Sums of squares for a spin-½ chain with XIX, XXZ and XZ terms

Each site n ∈ ℤ has a spin ½, with Pauli matrices Xₙ, Yₙ, Zₙ, and

H = Σₙ [XₙXₙ₊₂ − XₙXₙ₊₁Zₙ₊₂ + 0.5 XₙZₙ₊₁].

Bound the ground-state energy per site, e, by writing H as a constant plus squares.

Bounds are rounded outwards (lower ones down, upper ones up), but values after ≈ are rounded to the nearest. Gaps come from the printed numbers.

Term by term, e ≥ −2.5. Anticommuting terms do better: (0.5X₁Z₂ + X₂X₄ − X₂X₃Z₄)² = 2.25, so e ≥ −1.5.

A square A†A has a nonnegative mean, and a Pauli string's lies in [−1, 1]. Write ≃ for equality once summed over translates.
A = 11 + X₃ + 4X₂Z₃ + 8X₃X₅ − 4X₁X₂Z₃ − 4X₃X₄Z₅ has A†A = 234 − 32X₁ + 22X₃ + 16X₅ + 88X₂Z₃ − 8X₄Z₅ + 176X₃X₅ − 88X₁X₂Z₃ − 88X₃X₄Z₅ ≃ 234 + 6X₁ + 80X₁Z₂ + 176X₁X₃ − 176X₁X₂Z₃.
The summand of H is then ≃ (1/176) A†A − 117/88 − (3/88) X₁ + (1/22) X₁Z₂, so e ≥ −117/88 − 3/88 − 1/22 = −31/22 ≈ −1.4091.

A better choice:
B = 11 + X₃ + 4X₂Z₃ + 8X₃X₅ − 4X₁X₂Z₃ − 4X₃X₄Z₅ has B†B = 234 − 32X₁ + 22X₃ + 16X₅ + 88X₂Z₃ − 8X₄Z₅ + 176X₃X₅ − 88X₁X₂Z₃ − 88X₃X₄Z₅ ≃ 234 + 6X₁ + 80X₁Z₂ + 176X₁X₃ − 176X₁X₂Z₃.
C = X₁ + X₃ − X₂Z₃ + X₁X₂Z₃ has C†C = 4 − 2X₁ + 2X₂Z₃ + 2X₁X₃ − 2X₁X₂Z₃ ≃ 4 − 2X₁ + 2X₁Z₂ + 2X₁X₃ − 2X₁X₂Z₃.
The summand of H is then ≃ (1/182) B†B + (3/182) C†C − 123/91 + (5/182) X₁Z₂, so e ≥ −123/91 − 5/182 = −251/182 ≈ −1.3791.

A better choice:
D = 4 + 5X₃ − 2iY₁X₂ − 10iX₂Y₃ − X₂Z₃ − 3X₄Z₅ − 4iY₁Z₃ − 11X₁X₂Z₃ has D†D = 292 + 22X₁ + 60X₃ − 88Z₁X₂ + 108X₂Z₃ − 24X₄Z₅ + 220X₁X₃ − 44Z₁Z₃ − 88X₁X₂Z₃ − 30X₃X₄Z₅ + 6X₂Z₃X₄Z₅ + 66X₁X₂Z₃X₄Z₅ ≃ 292 + 82X₁ + 84X₁Z₂ − 88Z₁X₂ + 220X₁X₃ − 44Z₁Z₃ − 118X₁X₂Z₃ + 6X₁Z₂X₃Z₄ + 66X₁X₂Z₃X₄Z₅.
E = 6 + 4X₃ − 10iX₂Y₃ − X₂Z₃ − 2X₄Z₅ − 10X₁X₂Z₃ − 4X₃X₄Z₅ has E†E = 273 + 20X₁ + 84X₃ + 68X₂Z₃ − 56X₄Z₅ + 200X₁X₃ − 120X₁X₂Z₃ − 64X₃X₄Z₅ − 76X₂Z₃X₄Z₅ + 40X₁X₂Z₃X₄Z₅ ≃ 273 + 104X₁ + 12X₁Z₂ + 200X₁X₃ − 184X₁X₂Z₃ − 76X₁Z₂X₃Z₄ + 40X₁X₂Z₃X₄Z₅.
F = 10 + 3X₂Z₃ + X₃Z₄ + X₄Z₅ + 7X₃X₅ − 4X₁X₂Z₃ − 4X₃X₄Z₅ has F†F = 192 − 24X₁ − 8X₃ + 60X₂Z₃ + 20X₃Z₄ + 20X₄Z₅ + 14Z₄X₅ + 140X₃X₅ − 80X₁X₂Z₃ − 80X₃X₄Z₅ + 6X₂Z₃X₄Z₅ − 8X₁X₂Z₃X₄Z₅ ≃ 192 − 32X₁ + 100X₁Z₂ + 14Z₁X₂ + 140X₁X₃ − 160X₁X₂Z₃ + 6X₁Z₂X₃Z₄ − 8X₁X₂Z₃X₄Z₅.
G = 12 + X₃ + iY₁X₂ + 3X₂Z₃ + X₄Z₅ + 9X₃X₅ − 4X₁X₂Z₃ − 5X₃X₄Z₅ has G†G = 278 − 24X₁ + 14X₃ + 18X₅ + 72X₂Z₃ + 14X₄Z₅ + 8Z₁Z₃ + 216X₃X₅ − 96X₁X₂Z₃ − 118X₃X₄Z₅ + 6X₂Z₃X₄Z₅ − 8X₁X₂Z₃X₄Z₅ ≃ 278 + 8X₁ + 86X₁Z₂ + 216X₁X₃ + 8Z₁Z₃ − 214X₁X₂Z₃ + 6X₁Z₂X₃Z₄ − 8X₁X₂Z₃X₄Z₅.
The summand of H is then ≃ 0.00041 D†D + 0.0003 E†E + 0.00258 F†F + 0.00226 G†G − 1.32526 − 0.00034 X₁ + 0.0096 X₁Z₂ − 0.00004 Z₁X₂ + 0.00044 X₁X₃ − 0.00004 Z₁Z₃ + 0.00002 X₁X₂Z₃ − 0.0087 X₁Z₂X₃Z₄ − 0.00034 X₁X₂Z₃X₄Z₅, so e ≥ −1.34478, after subtracting the sizes of the leftover strings.

Matrix-product states of bond dimension χ give e ≤ −1.248 (χ = 2) and −1.256 (χ = 4 to 32). From its unrounded means, the best has ⟨D†D⟩ = 25, ⟨E†E⟩ = 34, ⟨F†F⟩ = 9.3 and ⟨G†G⟩ = 12. With their weights these contribute 0.010 + 0.010 + 0.024 + 0.027 = 0.071 to its excess of about 0.089 over −1.34478, and the leftover strings the rest. The best product state found has −1.2282, which puts the correlation energy at about 0.0278. Gaps to −1.256 below are fractions of that.

A semidefinite program finds the best squares built from all strings, of limited length, in a window of sites, with leftover terms of H bounded by their size:

most factors | most sites spanned | window | strings | e ≥ | gap | time
1 | 1 | 4 | 13 | −2.5 | 45× | 0.02 s
1 | 1 | 12 | 37 | −2.5 | 45× | 0.04 s
2 | 2 | 4 | 40 | −1.436 | 647% | 0.05 s
2 | 2 | 10 | 112 | −1.404 | 532% | 0.5 s
2 | 3 | 6 | 100 | −1.304 | 173% | 0.3 s
3 | 3 | 4 | 112 | −1.436 | 647% | 0.2 s
3 | 3 | 6 | 208 | −1.283 | 97% | 3 s
2 | 3 | 10 | 184 | −1.297 | 147% | 3 s

So −1.283 ≤ e ≤ −1.256. The lower bound comes from the row (3, 3, 6), by a separate certificate that is not printed. The row (2, 3, 6) falls from −1.304 to −1.333 when the squares may not use XₙXₙ₊₁ anywhere, −1.329 without XₙYₙ₊₂, −1.327 without Zₙ, −1.314 without Xₙ, −1.31001 without Yₙ, −1.309 without XₙZₙ₊₁, −1.308 without ZₙXₙ₊₁ and −1.305 without the identity. Other strings, which it uses no more than these, were not tested.

uncertified mean | best row's optimum | trial state
XₙXₙ₊₂ | −0.801 | −0.820
XₙXₙ₊₁Zₙ₊₂ | 0.350 | 0.330
XₙZₙ₊₁ | −0.262 | −0.213
Xₙ | −0.093 | −0.078
ZₙXₙ₊₁ | 0.265 | 0.215
ZₙZₙ₊₂ | −0.136 | −0.015
XₙZₙ₊₁Xₙ₊₂Zₙ₊₃ | 0.150 | 0.013
XₙXₙ₊₁Zₙ₊₂Xₙ₊₃Zₙ₊₄ | −0.218 | −0.072